A massless particle in a harmonic trap with a Gaussian dimple in one dimension: local-energy bounds for a nonlocal operator

In the continuum in one dimension (ħ = c = 1), H = |p| + V(r), where |p| = √(−∇²), r = |x| and V = r²/2 − 5e^(−8r²). Bound the lowest level E for even parity and odd parity. Gaps are relative to the kinetic energy.

Bounds are rounded outwards (lower ones down, upper ones up). Gaps come from the printed numbers.

Dividing out x turns the odd sector into the radial problem in D = 3 dimensions, and the even one has D = 1. The kernel of |p| is negative off the diagonal, so Barta's inequality survives: E ≥ inf L, with L = V + (|p|ψ)/ψ, for any positive ψ. Take ψ = z^h Q(z), with z = a²/(a² + r²), h = (D + 1)/2 and a polynomial Q. Since z^h is the Poisson kernel, |p| acts on it by a derivative in a, and further derivatives give |p|z^(h+j) = z^h Tⱼ(z)/a, with T₀ = 2hz − 1 and Tⱼ₊₁ = Tⱼ + [Tⱼ/2 − (1 − z)(hTⱼ + zTⱼ′)]/(h + j). For each number of terms, a is chosen anew and linear programs choose Q, which is rounded to integers, and interval arithmetic proves each infimum. The tables show L at a few radii, the Ritz upper bound from the same functions, and the gap between the two bounds.

For even parity, D = 1, and the recursion starts with T₀ = −1 + 2z, T₁ = −1/2 − 2z + 4z², T₂ = −3/8 − 3z/4 − 3z² + 6z³ and T₃ = −5/16 − z/2 − z² − 4z³ + 8z⁴.
- a = 0.3 and Q = 1 give L = V + (−10 + 20z)/3 ≥ −2.41, tightest at r ≈ 0.27. This ψ has ⟨|p|⟩ = 5/3 and ⟨V⟩ ≈ −3.7021.
- a = 0.4 and Q = 7 + 4z give L = V + (−45 + 30z + 80z²)/(2Q) ≥ −2.135, tightest at r ≈ 0.18.
- a = 0.5 and Q = 12 + z + 14z² give L = V + (−71 + 46z − 152z² + 336z³)/(2Q) ≥ −2.088, tightest at r ≈ 0.18.
- a = 0.6 and Q = 46 + 50z − 68z² + 133z³ give L = V + (−6965 − 1880z + 21680z² − 75200z³ + 85120z⁴)/(48Q) ≥ −2.0562, tightest at r ≈ 0, 0.30 and 0.84.
- a = 0.6 and Q = 82 + 311z − 785z² + 1279z³ − 726z⁴ + 210z⁵ give L ≥ −2.0526, tightest at r ≈ 0.11.
terms | L(0.03) | L(0.08) | L(0.2) | L(0.4) | L(0.8) | lower | upper | gap | lower bound's time
1 | −1.70 | −1.86 | −2.33 | −2.24 | −2.22 | −2.41 | −2.035 | 24% | 4 ms
2 | −2.051 | −2.082 | −2.130 | −1.866 | −2.005 | −2.135 | −2.0436 | 5.8% | 0.1 s
3 | −2.058 | −2.069 | −2.086 | −1.964 | −2.049 | −2.088 | −2.0439 | 2.8% | 0.1 s
4 | −2.0553 | −2.0545 | −2.0538 | −2.0504 | −2.0551 | −2.0562 | −2.04708 | 0.58% | 0.2 s
6 | −2.0519 | −2.0523 | −2.0514 | −2.0521 | −2.0397 | −2.0526 | −2.04841 | 0.27% | 0.2 s
With up to eight terms Ritz reaches −2.04859, which leaves a gap of 0.26% of the kinetic energy, itself about 1.57.

For odd parity, D = 3, and the recursion starts with T₀ = −1 + 4z, T₁ = −1/4 − 2z + 6z², T₂ = −1/8 − z/2 − 3z² + 8z³ and T₃ = −5/64 − z/4 − 3z²/4 − 4z³ + 10z⁴.
- a = 0.6 and Q = 1 give L = V + (−5 + 20z)/3 ≥ 0, tightest at r = 0. This ψ has ⟨|p|⟩ = 5/2 and ⟨V⟩ ≈ −1.2642.
- a = 0.6 and Q = 3 + z give L = V + (−65 + 200z + 120z²)/(12Q) ≥ 0.15, tightest at r ≈ 1.3.
- a = 0.6 and Q = 8 − 14z + 11z² give L = V + (−235 + 2180z − 4680z² + 3520z³)/(24Q) ≥ 0.99, tightest at r ≈ 0.37 and 1.4.
- a = 0.6 and Q = 27 − 62z + 70z² − 21z³ give L = V + (−5955 + 64720z − 181200z² + 206080z³ − 67200z⁴)/(192Q) ≥ 1.095, tightest at r ≈ 0.45 and 1.3.
- a = 0.8 and Q = 24 + 300z − 1276z² + 2306z³ − 1980z⁴ + 716z⁵ give L ≥ 1.165, tightest at r ≈ 0, 0.35, 0.71 and 1.4.
terms | L(0.1) | L(0.3) | L(0.6) | L(1.2) | L(3) | lower | upper | gap | lower bound's time
1 | 0.21 | 1.28 | 1.57 | 0.39 | 3.09 | 0 | 1.236 | 52% | 4 ms
2 | 0.49 | 1.38 | 1.45 | 0.19 | 2.93 | 0.15 | 1.236 | 45% | 80 ms
3 | 1.46 | 1.04 | 1.29 | 1.03 | 3.62 | 0.99 | 1.193 | 8.5% | 0.2 s
4 | 1.161 | 1.178 | 1.176 | 1.107 | 3.716 | 1.095 | 1.1929 | 4.1% | 0.2 s
6 | 1.174 | 1.168 | 1.173 | 1.184 | 3.226 | 1.165 | 1.1810 | 0.67% | 0.3 s
With up to eight terms Ritz reaches 1.1809, which leaves a gap of 0.67% of the kinetic energy, itself about 2.39.

The step from even parity to odd parity is between 3.213 and 3.234.